Weighted cluster bounds for the infinite-U Hubbard model on the Bernal bilayer of honeycomb lattices at n = 3/4

Spin-½ electrons move on an infinite two-dimensional lattice with sites A, B, C and D in each cell, and the operators c are projected so that no site is doubly occupied. Each cell's bonds, with the far end's cell offset in brackets, are of two types:
  α (in the layers): A–B, C–D, B–A(1,0), D–C(1,0), B–A(0,1), D–C(0,1), with t = 1
  β (between the layers): B–C, with t = 0.25
Coordination numbers are 3 for A and D, and 4 for B and C.

  H = −Σ_bonds t T_ij,

with T_ij = Σ_σ (c†_iσ c_jσ + h.c.) and n_i = n_i↑ + n_i↓. There are n = 3/4 electrons per site, or 3 per cell, and e is the ground-state energy per site. How well do clusters of 2 to 10 sites bound e from below?

Bounds are rounded outwards (lower ones down, upper ones up), and levels are rounded down unless marked “about”; a tiny safety margin can shift even round values. Unless stated otherwise, gaps and percentages come from the printed numbers.

Single bonds. Sharing each site's terms equally among its bonds writes H − μ Σ n_i, with μ = 3.5, as a sum of two-site operators h.
  α, 6 per cell (1 = A, 2 = B): h = −T_12 − (7/6) n_1 − 0.875 n_2. With N = 0 to 2 electrons the lowest levels are 0, −49/48 − (1/48)√2353 ≥ −2.0315 and −49/24.
  β, 1 per cell (1 = B, 2 = C): h = −0.25 T_12 − 0.875(n_1 + n_2). The levels are 0, −1.125 and −1.75.
A cell has ⟨Σ n_i⟩ = 3, so e ≥ [6 × (−2.0417) − 1.75 + 3.5 × 3]/4 ≥ −0.8751.

Upper bounds come from trial states. Uncorrelated sites, filled at random, have energy 0. A Fermi sea with one fixed spin direction on each site (a net spin of 0.38 per site) gives e ≤ −0.5491. Separate strips holding 6/7 of the bonds, in matrix-product states of bond dimension 50, give e ≤ −0.5210. A gap is the distance from a lower bound to −0.5491, relative to the energy 0.5491 gained over the uncorrelated sites.

Anderson's clusters. Averaging a ground state over the lattice's symmetries keeps its energy and gives equivalent terms equal means. The equivalent sites are A ~ D and B ~ C. So if a cluster operator h has the same total coefficient, for each type of term, as one cell of H − μ Σ n_i, then 4e − 3μ = ⟨h⟩, which is at least the lowest level λ of h over all sectors of particle number and Sᶻ. Each bound has its own best μ, and a cluster's means refer to a mixture of the lowest states of h with the right density. The table gives the lower bound on e when each total is shared equally, and when the shares are optimized. Sites are named by position, so B10 is site B of cell (1,0).
row | sites | shape | bonds | largest sector | equal weights | optimized | gap | seconds
(a) | A00 B00 C00 | path | 1α 1β | 6 | −1.0626 | −0.7820 | 42% | <0.1
(b) | B00 C00 D00 A01 | path | 2α 1β | 12 | −0.7820 | −0.7820 | 42% | <0.1
(c) | A00 B00 C00 A01 | star | 2α 1β | 12 | −1.0626 | −0.7820 | 42% | <0.1
(d) | B00 C00 D00 A01 A10 | tree | 3α 1β | 30 | −0.8201 | −0.7694 | 40% | <0.1
(e) | A00 B00 C00 A01 A10 | star | 3α 1β | 30 | −0.9022 | −0.7596 | 38% | <0.1
(f) | B00 C00 D00 A01 B01 C01 | 6-ring | 4α 2β | 90 | −0.7622 | −0.7622 | 39% | <0.1
(g) | A00 B00 C00 A01 B01 A10 | tree | 4α 1β | 90 | −0.8466 | −0.7076 | 29% | 0.2
(h) | B00 C00 A01 B01 A10 B10 A11 | 6-ring, one dangling site | 6α 1β | 210 | −0.7702 | −0.7031 | 28% | 0.2
(i) | A01 B01 C01 A02 B10 A11 B11 | tree | 5α 1β | 210 | −0.8330 | −0.6884 | 25% | 0.3
(j) | B00 C00 D00 A01 B01 A10 B10 A11 | 6-ring, two dangling sites | 7α 1β | 560 | −0.7482 | −0.7017 | 28% | 0.6
(k) | D01 D10 A11 B11 C11 D11 A12 A21 | tree | 6α 1β | 560 | −0.7523 | −0.7523 | 37% | 0.2
(l) | B00 C00 D00 A01 B01 C01 A10 B10 A11 | two 6-rings | 8α 2β | 1680 | −0.7187 | −0.6963 | 27% | 1
(m) | B01 B02 B10 A11 B11 C11 A12 B12 A21 | tree | 7α 1β | 1680 | −0.7809 | −0.6764 | 23% | 1
(n) | B00 C00 D00 A01 B01 C01 A10 B10 C10 A11 | four 6-rings | 9α 3β | 4200 | −0.7320 | −0.6933 | 26% | 7
(o) | B01 D01 B10 D10 A11 B11 C11 D11 A12 A21 | tree | 8α 1β | 4200 | −0.7893 | −0.6854 | 25% | 4
With equal weights (d), (e), (g), (h), (i), (m), (n) and (o) each lose to some smaller cluster. Optimized, (g) with 6 sites beats every equal-weight row. At equal size, optimized (g) beats (f), (i) beats (h), (m) beats (l) and (o) beats (n) despite having fewer bonds.

Number the sites as listed, from 1. Row (a) has bonds α 12, β 23. Its optimized weights, at μ = 3.13, round to
  h = −6 T_12 − 0.25 T_23 − 6.26 n_1 − 6.01 n_2 − 0.25 n_3.
With 0, 1, 2, … electrons the lowest levels are about 0.00, −12.14, −12.517, −12.520. The proved minimum gives e ≥ [−12.5201 + 3.13 × 3]/4 ≥ −0.7826. A separate certificate, not shown, has less rounded coefficients, and its own minimum over all particle numbers gives −0.7820.

Row (e) has bonds α 12 24 25, β 23. Its optimized weights, at μ = 2.49, round to
  h = −6(T_12 + T_24 + T_25)/3 − 0.25 T_23 − 4.98(n_1 + n_4 + n_5)/3 − 5.01 n_2 + 0.03 n_3.
The levels are about 0.00, −7.19, −9.34, −10.512, −10.507, −9.96. The proved minimum gives e ≥ [−10.5119 + 2.49 × 3]/4 ≥ −0.7605. A separate certificate with less rounded coefficients gives −0.7596.

Row (g) has bonds α 12 24 26 45, β 23. Its optimized weights, at μ = 1.9, round to
  h = −2.34(T_12 + T_26)/2 − 2.26 T_24 − 1.4 T_45 − 0.25 T_23 − 0.97(n_1 + n_6)/2 − 2.83 n_4 − 3.07 n_2 − 0.03 n_3 − 0.7 n_5.
The levels are about 0.00, −5.68, −7.88, −8.48, −8.532, −8.529, −7.60. The proved minimum gives e ≥ [−8.5325 + 1.9 × 3]/4 ≥ −0.7082. A separate certificate with less rounded coefficients gives −0.7076.

Row (m) has bonds α 14 27 34 45 57 59 78, β 56. In its certificate, at μ = 1.92, h is the sum over rows of the coefficient times the average of the operators.
operators | equal share | mean at equal shares (uncertified) | optimized coefficient, rounded
T_ij on α bonds, total −6:
  T_14, T_27, T_34, T_78 | 4/7 | 0.55 | −2.02
  T_45, T_57 | 2/7 | 0.52 | −3.15
  T_59 | 1/7 | 0.36 | −0.83
n_i on A and D, total −3.84:
  n_4, n_7 | 2/3 | 0.62 | −3.46
  n_9 | 1/3 | 0.91 | −0.38
n_i on B and C, total −3.84:
  n_1, n_2, n_3, n_8 | 2/3 | 0.78 | −1
  n_5 | 1/6 | 0.61 | −2.81
  n_6 | 1/6 | 0.98 | −0.03
The terms that leave no choice add −0.25 T_56.
The levels are about 0.00, −4.71, −6.77, −7.70, −8.04, −8.31, −8.465, −8.466, −8.34, −7.68. The proved minimum gives e ≥ [−8.4657 + 1.92 × 3]/4 ≥ −0.6765. A separate certificate with less rounded coefficients gives −0.6764. Equal weights let ⟨n_6⟩ exceed ⟨n_5⟩ by 0.37, and the optimum brings both to about 0.75.

Reweighting (m) gains 0.1045, or 45% of its gap at equal weights. By the unrounded bounds of separate runs, reweighting only n_i gives 81% of that gain and only T_ij gives 6%.

The gap 0.1273 of (m) splits among the terms of H by the difference of their uncertified means:
term | coefficient per site | mean in the bound | in the best trial state | part of the gap
T_ij on α bonds | −1.5 | 0.441 | 0.363 | 0.117
T_ij on β bonds | −0.0625 | 0.238 | 0.082 | 0.010

Result: −0.6764 ≤ e ≤ −0.5491, a gap of 23%. The lower bound comes from the separate certificate for row (m).